Weighted cluster bounds for the periodic Anderson model on the rectangular lattice at n = 7/5

Spin-½ electrons move on an infinite two-dimensional lattice. Each site i also has a second orbital, labelled i′. The bond vectors, in the lattice basis, are of two types:
  α (chains): (1,0), with t = 1
  β (between chains): (0,1), with t = 0.7
Each site has four bonds.

  H = −Σ_bonds t T_ij + Σ_sites [U₂ d_i′ + ε′ n_i′ − v T_ii′],

with T_ij = Σ_σ (c†_iσ c_jσ + h.c.), n_i = n_i↑ + n_i↓ and d_i = n_i↑ n_i↓. Here U₂ = 8, ε′ = −2 and v = 0.5. There are n = 7/5 electrons per site, and e is the ground-state energy per site. How well do clusters of 2 to 4 sites, and stars, bound e from below?

Bounds are rounded outwards (lower ones down, upper ones up), and levels are rounded down unless marked “about”. Unless stated otherwise, gaps and percentages come from the printed numbers.

Single bonds. Sharing each site's terms equally among its bonds writes H − μ Σ (n_i + n_i′), with μ = −2, as a sum of two-site operators h.
  α, 1 per cell: h = −T_12 − 0.125(T_11′ + T_22′) + 2(d_1′ + d_2′) + 0.5(n_1 + n_2). With N = 0 to 8 electrons the lowest levels are 0, −0.25 − 0.125√5 ≥ −0.5296, −1.0581, −1.0571, −1.0170, 0.4361, 1.9627, 4.25 − 0.125√5 ≥ 3.9704 and 6.
  β, 1 per cell: h = −0.7 T_12 − 0.125(T_11′ + T_22′) + 2(d_1′ + d_2′) + 0.5(n_1 + n_2). The levels are 0, −0.1 − 0.025√41 ≥ −0.2601, −0.5132, −0.5009, −0.4208, 0.7459, 1.9735, 4.4 − 0.025√281 ≥ 3.9809 and 6.
A cell has ⟨Σ (n_i + n_i′)⟩ = 1.4, so e ≥ −1.0581 − 0.5132 − 2 × 1.4 = −4.3713.

Stars. Give each site its own terms, with μ = −1.2, and half of each of its bonds. Its neighbours then enter through a single orbital 2, with hopping ½√(Σt²).
  Σt² = 2 × 1² + 2 × 0.7², so h = −√0.745 T_12 − 0.5 T_11′ + 8 d_1′ − 0.8 n_1′ + 1.2 n_1, with lowest levels 0, −0.9768, −1.5143, −1.7890, −0.2764, 1.5579 and 8.8 for N = 0 to 6.
So e ≥ −1.7890 − 1.2 × 1.4 = −3.4690.

Upper bounds come from trial states. Uncorrelated sites, filled at random so as to minimize just the on-site terms, have energy about −2.1896. A Hartree–Fock state in a doubled cell (local spins up to 0.47 per orbital, hardly any net spin) gives e ≤ −3.0921. Separate strips holding 3/4 of the bonds, in matrix-product states of bond dimension 50, give e ≤ −2.9883. A gap is the distance from a lower bound to −3.0921, relative to the energy −2.1896 + 3.0921 = 0.9025 gained over the uncorrelated sites.

Anderson's clusters. Averaging a ground state over the lattice's symmetries keeps its energy and gives equivalent terms equal means. So if a cluster operator h has the same total coefficient, for each type of term, as one cell of H − μ Σ (n_i + n_i′), then e − 1.4μ = ⟨h⟩, which is at least the lowest level λ of h over all sectors of particle number and Sᶻ. Each bound has its own best μ, and a cluster's means refer to a mixture of the lowest states of h with the right density. The table gives the lower bound on e when each total is shared equally, and when the shares are optimized. Sites are named by position, so 10 is the site at (1,0).
row | sites | shape | bonds | largest sector | equal weights | optimized | gap | seconds
(a) | 00 01 10 | path | 1α 1β | 400 | −4.0195 | −3.8544 | 84% | 0.4
(b) | 00 01 10 11 | 4-ring | 2α 2β | 4900 | −3.6057 | −3.6057 | 57% | 1
(c) | 01 10 11 21 | star | 2α 1β | 4900 | −3.8822 | −3.6006 | 56% | 8
At equal size, optimized (c) beats (b) despite having fewer bonds. No row reaches the star bound.

Number the sites as listed, from 1. Row (a) has bonds α 13, β 12. In its certificate, at μ = −1.81, h is the sum over rows of the coefficient times the average of the operators.
operators | equal share | mean at equal shares (uncertified) | optimized coefficient, rounded
T_ii′, total −0.5:
  T_11′ | 1/3 | 0.44 | −0.34
  T_22′ | 1/3 | 0.42 | −0.05
  T_33′ | 1/3 | 0.41 | −0.11
d_i′, total 8:
  d_1′ | 1/3 | 0.0008 | 6.04
  d_2′ | 1/3 | 0.0004 | 0.53
  d_3′ | 1/3 | 0.0007 | 1.43
n_i′, total −0.19:
  n_1′ | 1/3 | 0.59 | −0.14
  n_2′ | 1/3 | 0.87 | −0.02
  n_3′ | 1/3 | 0.76 | −0.03
n_i, total 1.81:
  n_1 | 1/3 | 0.97 | 1.17
  n_2 | 1/3 | 0.35 | 0.17
  n_3 | 1/3 | 0.67 | 0.47
The terms that leave no choice add −T_13 − 0.7 T_12.
With 0, 1, 2, … electrons the lowest levels are about 0.00, −0.62, −1.23, −1.283, −1.320, −1.322, −1.06, −0.74, −0.23, 1.17, 3.17, 5.31, 11.24. The proved minimum gives e ≥ −1.3216 − 1.81 × 1.4 = −3.8556. A separate certificate, not shown, has less rounded coefficients, and its own minimum over all particle numbers gives −3.8544. Equal weights let ⟨n_1⟩ exceed ⟨n_2⟩ by 0.62, and the optimum brings both to about 0.65.

Reweighting (a) gains 0.1651, or 18% of its gap at equal weights. By the unrounded bounds of separate runs, reweighting only n_i′ with n_i gives 86% of that gain, only d_i′ gives under 1% and only T_ii′ gives under 1%. Reweighting all but n_i′ with n_i gives under 1%, all but d_i′ gives 98% and all but T_ii′ gives 86%.

The gap 0.7623 of (a) splits among the terms of H by the difference of their uncertified means:
term | coefficient per site | mean in the bound | in the best trial state | part of the gap
T_ii′ | −0.5 | 0.45655 | 0.41742 | 0.020
T_ij on α bonds | −1 | 1.27455 | 0.65529 | 0.619
T_ij on β bonds | −0.7 | 1.23948 | 0.52475 | 0.500
d_i′ | 8 | 0.00080 | 0.00097 | 0.001
n_i′ | −2 | 0.74514 | 0.93427 | −0.378

Result: −3.4690 ≤ e ≤ −3.0921, a gap of 42%. The lower bound comes from the stars, as worked above.